Bounds from concavity in the spinless t–V model on a chain with pentagons and four sites per cell at n = 1/2

Spinless fermions move on an infinite one-dimensional lattice with sites A, B, C and D in each cell. Each cell's bonds, with the far end's cell offset in brackets, are of four types:
  α: A–B, A–D(1)
  β: A–C
  γ: B–D
  δ: D–B(1)
Coordination numbers are 3 for A, B and D, and 1 for C.

  H = Σ_bonds [−t T_ij + V q_i q_j],

with T_ij = c†_i c_j + h.c. and q_i = n_i − ½. Here t = 1 and V = 2. There are n = 1/2 fermions per site, or 2 per cell, and e is the ground-state energy per site. What do energy bounds at other values of V prove about w = ⟨∂H/∂V⟩ per site, in any ground state at V = 2?

Bounds on e and w are rounded outwards (lower ones down, upper ones up). Gaps come from the printed numbers.

Here w = 0.5⟨q_i q_j on α bonds⟩ + 0.25⟨q_i q_j on β bonds⟩ + 0.25⟨q_i q_j on γ bonds⟩ + 0.25⟨q_i q_j on δ bonds⟩, averaged over equivalent terms. The ground state at V = 2 is a trial state at any other V, so e(V) ≤ e(2) + (V − 2)w. A lower bound at a larger V therefore limits w from below, and one at a smaller V from above.

Lower bounds come from Anderson's argument. In a symmetry-averaged state equivalent terms have equal means, so one cell of H − μ Σ q_i has the same mean as any cluster operator h with the same total coefficient for each type of term. That mean is at least the lowest level of h over all particle numbers. The equivalent sites are B ~ D. The coefficients are optimized on the sites A0 B0 C0 D0 B1 D1, and then on A0 B0 C0 D0 A1 B1 C1 D1 A2 B2 D2 B3 D3, in 3 s a point. Sites are named by position, so B1 is site B of cell 1. Upper bounds are from matrix-product states of bond dimension up to 56. The gap between the two is given relative to the energy that the upper bound gains over uncorrelated sites, filled at random. These have energy 0.

At V = 2, with sites numbered from 1 as listed, the coefficients on six sites, at μ = −0.05, round to
  h = −2(T_12 + T_16)/2 − T_13 − (T_24 + T_56)/2 − T_45 + 4(q_1 q_2 + q_1 q_6)/2 + 2 q_1 q_3 + 2(q_2 q_4 + q_5 q_6)/2 + 2 q_4 q_5 + 0.05 q_1 + 0.05(q_2 + q_6)/2 + 0.05(q_4 + q_5)/2 + 0.05 q_3.
With 0, 1, 2, … fermions the lowest levels are about 2.40, −1.68, −4.102, −4.102, −4.101, −1.55, 2.60. The proved minimum gives e ≥ −4.1024/4 = −1.0256. A separate certificate, not shown, has less rounded coefficients, and its own minimum over all particle numbers gives −1.0255.

At V = 4, the coefficients on six sites, at μ = −0.19, round to
  h = −2(T_12 + T_16)/2 − T_13 − (T_24 + T_56)/2 − T_45 + 8(q_1 q_2 + q_1 q_6)/2 + 4 q_1 q_3 + 4(q_2 q_4 + q_5 q_6)/2 + 4 q_4 q_5 + 0.19 q_1 − 0.02(q_2 + q_6)/2 + 0.4(q_4 + q_5)/2 + 0.19 q_3.
The levels are about 4.62, −1.97, −5.713, −5.33, −5.714, −1.54, 5.38. The proved minimum gives e ≥ −5.7142/4 ≥ −1.4286. A separate certificate with less rounded coefficients gives −1.4284.

The table's other lower bounds, including all those on 13 sites, come from separate certificates that are not shown. Unless stated otherwise, what follows uses the better lower bound in each row.
V | lower bound, 6 sites | lower bound, 13 sites | upper bound | gap
0 | −0.7558 | −0.6962 | – | –
0.5 | −0.8152 | −0.7503 | – | –
1 | −0.8791 | −0.8106 | −0.7898 | 2.6%
1.5 | −0.9472 | −0.8766 | – | –
2 | −1.0255 | −0.9481 | −0.9249 | 2.5%
3 | −1.2180 | −1.1075 | – | –
4 | −1.4284 | −1.2887 | −1.2584 | 2.4%
6 | −1.8788 | −1.6991 | – | –
8 | −2.3499 | −2.1479 | – | –

The chords from V = 2 are:
  to 0: w ≤ (−0.9249 + 0.6962)/2 ≤ −0.114
  to 0.5: w ≤ (−0.9249 + 0.7503)/1.5 ≤ −0.116
  to 1: w ≤ (−0.9249 + 0.8106) ≤ −0.114
  to 1.5: w ≤ (−0.9249 + 0.8766)/0.5 ≤ −0.096
  to 3: w ≥ (−1.1075 + 0.9249) ≥ −0.183
  to 4: w ≥ (−1.2887 + 0.9249)/2 ≥ −0.182
  to 6: w ≥ (−1.6991 + 0.9249)/4 ≥ −0.194
  to 8: w ≥ (−2.1479 + 0.9249)/6 ≥ −0.204
So −0.182 ≤ w ≤ −0.116, from V = 4 and 0.5. The trial state has −0.146 (uncertified). With six sites the range is −0.238 to −0.084. The short chord to 3 is not the best, and over so small a step the gap 0.0232 amounts to 0.023 in w.

At V = 1 the best chords go to 2 and 0: w ≥ (−0.9481 + 0.7898) ≥ −0.159 and w ≤ (−0.7898 + 0.6962) ≤ −0.093, against −0.124 in the trial state.
At V = 4 the best chords go to 6 and 2: w ≥ (−1.6991 + 1.2584)/2 ≥ −0.221 and w ≤ (−1.2584 + 0.9481)/2 ≤ −0.155, against −0.186 in the trial state.
These two ranges overlap, so they do not prove that w changes at all. Concavity also fills in the table: e(2.5) is at least the average of −0.9481 and −1.1075, so at least −1.0278, and at most −0.9249 + 0.5 × (−0.116) ≤ −0.9829.